Anticommutation bounds for the XY model on a ring of 8 with third-neighbour bonds

With Pauli matrices X, Y, Z on 8 sites, H is the sum of
3XᵢXⱼ − YᵢYⱼ on i–j = 1–2, 1–4, 1–6, 1–8, 2–3, 2–5, 2–7, 3–4, 3–6, 3–8, 4–5, 4–7, 5–6, 5–8, 6–7, 7–8
Bound its lowest eigenvalue E₀.

Bounds, including those on the stars' eigenvalues, are rounded outwards (lower ones down, upper ones up). Percentages come from the printed bounds.

The 32 terms alone give E₀ ≥ −16×3 − 16×1 = −64. If strings P anticommute in pairs, (Σ cP)² = Σ c². Split H into such groups, and add up their minima:
  3X₁X₂ − Y₂Y₅ ≥ −√10
  −Y₁Y₂ + 3X₁X₄ ≥ −√10
  −Y₁Y₄ + 3X₄X₅ ≥ −√10
  3X₁X₆ − Y₁Y₈ ≥ −√10
  −Y₁Y₆ + 3X₁X₈ ≥ −√10
  3X₂X₃ − Y₃Y₆ ≥ −√10
  −Y₂Y₃ + 3X₂X₅ ≥ −√10
  3X₂X₇ − Y₆Y₇ ≥ −√10
  −Y₂Y₇ + 3X₇X₈ ≥ −√10
  3X₃X₄ − Y₄Y₇ ≥ −√10
  −Y₃Y₄ + 3X₃X₆ ≥ −√10
  3X₃X₈ − Y₇Y₈ ≥ −√10
  −Y₃Y₈ + 3X₅X₈ ≥ −√10
  −Y₄Y₅ + 3X₄X₇ ≥ −√10
  3X₅X₆ − Y₅Y₈ ≥ −√10
  −Y₅Y₆ + 3X₆X₇ ≥ −√10
So E₀ ≥ −16×√10 ≥ −50.597.

Or split H into stars, each with half of each of one site's bonds. Their lowest eigenvalues are at least −6.114 for {1…8}, so E₀ ≥ −48.912.

From above, take a stabilizer state with X₁X₂ = X₁X₄ = X₁X₆ = X₁X₈ = X₂X₃ = X₂X₅ = X₂X₇ = −1. Then X₃X₄ = X₁X₂·X₁X₄·X₂X₃ = −1, X₃X₆ = X₁X₂·X₁X₆·X₂X₃ = −1, X₃X₈ = X₁X₂·X₁X₈·X₂X₃ = −1, X₄X₅ = X₁X₂·X₁X₄·X₂X₅ = −1, X₄X₇ = X₁X₂·X₁X₄·X₂X₇ = −1, X₅X₆ = X₁X₂·X₁X₆·X₂X₅ = −1, X₅X₈ = X₁X₂·X₁X₈·X₂X₅ = −1, X₆X₇ = X₁X₂·X₁X₆·X₂X₇ = −1 and X₇X₈ = X₁X₂·X₁X₈·X₂X₇ = −1. The other 16 terms average 0, as each anticommutes with one of these (Y₁Y₂ with X₁X₄, Y₁Y₄ with X₁X₂, Y₁Y₆ with X₁X₂, Y₁Y₈ with X₁X₂, Y₂Y₃ with X₁X₂, Y₂Y₅ with X₁X₂, Y₂Y₇ with X₁X₂, Y₃Y₄ with X₁X₄, …). So E₀ ≤ −16×3 = −48.

Diagonalization certifies −48.47211 ≤ E₀ ≤ −48.47210. Relative to that upper bound, the groups are 4.4% off, the stars 0.91% and the stabilizer state 0.97%. A moment bound minimizes ⟨H⟩ requiring only ⟨O†O⟩ ≥ 0, for O in the span of 1 and:
  the 24 single Paulis (6 moments after symmetry): no gain over −64
  the 32 terms, knowing only which anticommute (Lovász): E₀ ≥ −50.597, 4.4% off
  the terms, with their true products (8 moments): E₀ ≥ −50.597, 4.4% off
  + all strings on a site or bond (15 moments): E₀ ≥ −48.514, 0.086% off
  + products of touching terms (26 moments, 0.7 s): E₀ ≥ −48.4722, <0.001% off
  + products of any two terms (43 moments, 6 s): E₀ ≥ −48.4722, <0.001% off

Uncertified means of each type of term:
term | Lovász | last relaxation | a ground state
XX | −0.949 | −0.989 | −0.989
YY | 0.316 | 0.063 | 0.063